42 particles with the Coulomb repulsion 1/r in a periodic 2D cell

42 identical classical particles lie in a periodic cell of area 42, which is a √3 : 2 rectangle. They and their images interact by v(r) = 1/r, in a uniform neutralizing background. Enclose e₀, the least value of the energy per particle e.

Bounds, including those on the frustration, are rounded outwards (lower ones down, upper ones up) after allowing for numerical error, which can move even a round value. Gaps come from the printed bounds.

The edges are 6.031, 6.964, and the wave exp(2πik·x) with indices (n₁ n₂) has k² = q/145.492, where q = 4n₁² + 3n₂². Take Ewald's split v = s + w with s = erfc(√π r)/r, and let a hat denote the Fourier transform. Then e = b + ½ Σ s(r) + ½ Σ m ŵ(k). The first sum is over a particle's partners and images, averaged over particles, and the second over k ≠ 0, with m = |Σ exp(2πik·x)|²/1764. The constant is b = [−ŝ(0) − w(0)]/2 = −2. Both sums are nonnegative, so e₀ ≥ −2.0001.

A Bravais lattice fits if its reciprocal basis has integer indices with determinant ±42. The best found are:
basis | q | first three r (partners) | ½ Σ s | ½ Σ m ŵ | e, at most
(0 7) (6 3) | 147, 171 | 1.005 (2), 1.084 (2), 1.149 (2) | 0.021232 | 0.021232 | −1.95753
(6 0) (3 7) | 144, 183 | 0.995 (2), 1.122 (4), 1.799 (4) | 0.021515 | 0.021515 | −1.95697
(3 −6) (4 6) | 144, 172 | 0.995 (2), 1.087 (2), 1.161 (2) | 0.021743 | 0.021743 | −1.95651
(6 0) (2 7) | 144, 163 | 0.995 (2), 1.058 (2), 1.204 (2) | 0.02237 | 0.02237 | −1.95526
None of 304 numerical descents beats the first.

Following Delsarte and Yudin, move a function g(x) = Σ g_k cos(2πk·x)/42 from the first sum to the second. Both stay nonnegative if g lies below s summed over images and g_k ≥ −ŵ(k), and the bound rises by [g₀ − g(0)]/2. Linear programs find g, and Taylor bounds on boxes prove the inequality. Gaps are relative to the 0.0425 between b and the upper bound. Unused waves have g_k = 0, so their ½ Σ m ŵ is dropped, which is listed for the best trial on the same scale. The relaxed (dual) optimum can give an unused wave an impossible m ≤ −0.002, and the first with k² < 5.5 is named.
q up to | waves | lower bound | gap | dropped | violated | seconds
48 | 46 | −1.9959 | 90% | 50% | m(1 4) = −0.45 | 0.1
91 | 86 | −1.9839 | 62% | 50% | m(5 0) = −0.063 | 0.2
163 | 150 | −1.9778 | 48% | 22% | m(5 6) = −0.12 | 0.6
324 | 290 | −1.96041 | 6.8% | under 0.1% | m(9 1) = −0.12 | 0.6
487 | 438 | −1.95983 | 5.4% | under 0.1% | m(4 12) = −0.024 | 1.4
732 | 668 | −1.95980 | 5.3% | under 0.1% | m(9 12) = −0.0021 | 2.3
So −1.95980 ≤ e₀ ≤ −1.95753.

Some waves of the best certificate, with m averaged over those related by symmetry (uncertified; 0 means zero within the solvers' tolerance):
indices | number | q | k | ŵ | ŵ + g_k | m, relaxed | m, trial
(0 1) | 2 | 3 | 0.144 | 5.01 | 5.05 | 0 | 0
(1 0) | 2 | 4 | 0.166 | 4.09 | 4.13 | 0 | 0
(1 1) | 4 | 7 | 0.219 | 2.66 | 2.69 | 0 | 0
(5 3) | 4 | 127 | 0.934 | 0.0205 | 0.00503 | 0 | 0
(4 5) | 4 | 139 | 0.977 | 0.0146 | 0.0019 | 0 | 0
(3 6) | 4 | 144 | 0.995 | 0.0127 | 0.0010 | 0 | 0
(6 0) | 2 | 144 | 0.995 | 0.0127 | 0 | 0.033 | 0
(0 7) | 2 | 147 | 1.005 | 0.0117 | 0.00032 | 0 | 1
(6 1) | 4 | 147 | 1.005 | 0.0117 | 0 | 0.019 | 0
(5 4) | 4 | 148 | 1.009 | 0.0114 | 0.00059 | 0 | 0
(1 7) | 4 | 151 | 1.019 | 0.0105 | 0 | 0.14 | 0
(6 2) | 4 | 156 | 1.035 | 0.00912 | 0 | 0.20 | 0
(2 7) | 4 | 163 | 1.058 | 0.00753 | 0 | 0.19 | 0
(6 3) | 4 | 171 | 1.084 | 0.00607 | 0 | 0.25 | 0.50
(4 6) | 4 | 172 | 1.087 | 0.00591 | 0 | 0.19 | 0
(5 5) | 4 | 175 | 1.097 | 0.00545 | 0 | 0.27 | 0
(3 7) | 4 | 183 | 1.122 | 0.00440 | 0 | 0.064 | 0
(0 8) | 2 | 192 | 1.149 | 0.00347 | 0 | 0.16 | 0
(6 4) | 4 | 192 | 1.149 | 0.00347 | 0.00019 | 0 | 0.50
(1 8) | 4 | 196 | 1.161 | 0.00312 | 0 | 0.033 | 0
Over all waves, and from unrounded values, the trial's ½ Σ (ŵ + g_k) m is 27% of the gap, with 14% from (0 7), and its pairs' s − g is the rest.

The infinite triangular crystal has e = −1.960516. This cell provably frustrates it, by between 0.00071 and 0.0030 per particle.